The saturation field of the periodic Anderson model on the square lattice

Spin-½ electrons move on an infinite two-dimensional lattice. Each site i also has a second orbital, labelled i′. The bond vectors, in the lattice basis, are (1,0), (0,1). Each site has four bonds.

  H = −Σ_bonds t T_ij + Σ_sites [U₂ d_i′ + ε′ n_i′ − v T_ii′],

with T_ij = Σ_σ (c†_iσ c_jσ + h.c.), n_i = n_i↑ + n_i↓ and d_i = n_i↑ n_i↓. Here t = 1, U₂ = 4, ε′ = −2 and v = 1.5. There are n = 2 electrons per site. A field adds −ω times the total Sᶻ. What is the least ω = ω_c at which the state with all spins up is a ground state?

Bounds are rounded outwards (lower ones down, upper ones up), and Lanczos's values of Δ up. Percentages come from the printed bounds.

A lower bound on ω_c. The polarized state cannot hop, and is an eigenstate of H with energy −2 per site. If one flipped spin changes H by Δ, a dilute gas of them wins for ω < −Δ. Apply S⁻_i, summed over the cells R with phase exp(ik·R) at k = (π, π). Lanczos's recursion from this state has the diagonal elements 0, 18/41, ≈0.39111, ≈0.79705, ≈0.16355 and squared couplings 20.5, 84673/3362, ≈21.339, ≈22.455. Numbers marked ≈ are rounded from exact fractions, which the later steps use. Two vectors give Δ = 9/41 − √(81/1681 + 20.5) ≤ −4.3134, and further ones −6.4356, −7.3189 and −7.7970.
A larger basis has every configuration, up to translation, that H reaches in a few steps from a flip within one site. With 148 of them, the lowest Δ is about −2.962 at k = (0, 0), −4.014 at (0, π/2), −4.925 at (0, π), −4.694 at (π/3, π/3), −7.083 at (2π/3, 2π/3), −7.004 at (π, π/2) and −7.986 at (π, π). At k = (π, π) the proved bounds are:
steps | configurations | ω_c is at least
1 | 16 | 4.9955
2 | 44 | 6.8238
3 | 88 | 7.6011
4 | 148 | 7.9856
6 | 316 | 8.3333
9 | 688 | 8.5229
10 | 844 | 8.5548
The flip can also fall apart. A hole at k = (π, π) changes H by at most −4.3541, and a distant down electron at k = (0, 0) by at most −4.3541, so ω_c ≥ 8.7082, which is better.

An upper bound. Spread the terms of one cell of H − ωSᶻ over equivalent places in a cluster operator h. The whole is then a positive sum of symmetric copies of h, so if all spins up is lowest in each, it is an exact ground state. The table has the least ω for which this was proved, with each type of term's total shared equally and with the shares optimized. Sites are named by position, so 10 is the site at (1,0).
row | sites | bonds | equal weights | optimized | excess over 8.7082 | seconds
(a) | 00 01 | 1 | 8.717 | 8.717 | 0.10% | <0.1
(b) | 00 01 10 | 2 | 9.175 | 8.714 | 0.067% | 0.4
(c) | 00 01 10 11 | 4 | 8.713 | 8.713 | 0.055% | 6
(d) | 00 01 02 11 | 3 | 9.890 | 8.713 | 0.055% | 14

Row (a), with sites numbered from 1 as listed, has bonds 12. At ω = 8.72, take
  h = −1.5(T_11′ + T_22′)/2 − 2 T_12 + 4(d_1′ + d_2′)/2 − 2(n_1′ + n_2′)/2 − 8.72(Sᶻ_1 + Sᶻ_2)/2 − 8.72(Sᶻ_1′ + Sᶻ_2′)/2.
All spins up has −10.72. With Sᶻ lower by ½, 1, 3/2, … the lowest levels exceed that by about 0.003, 0.002, 2.69, 4.24, 7.05, 8.72, 13.08, 17.44. So ω_c ≤ 8.72. The table's 8.717 has a separate certificate, not shown, with less rounded coefficients.

Result: 8.7082 ≤ ω_c ≤ 8.713. So no larger complex can lie more than 0.0048 per flip below the best of the trial states. The upper bound comes from row (c), by a separate certificate that is not shown.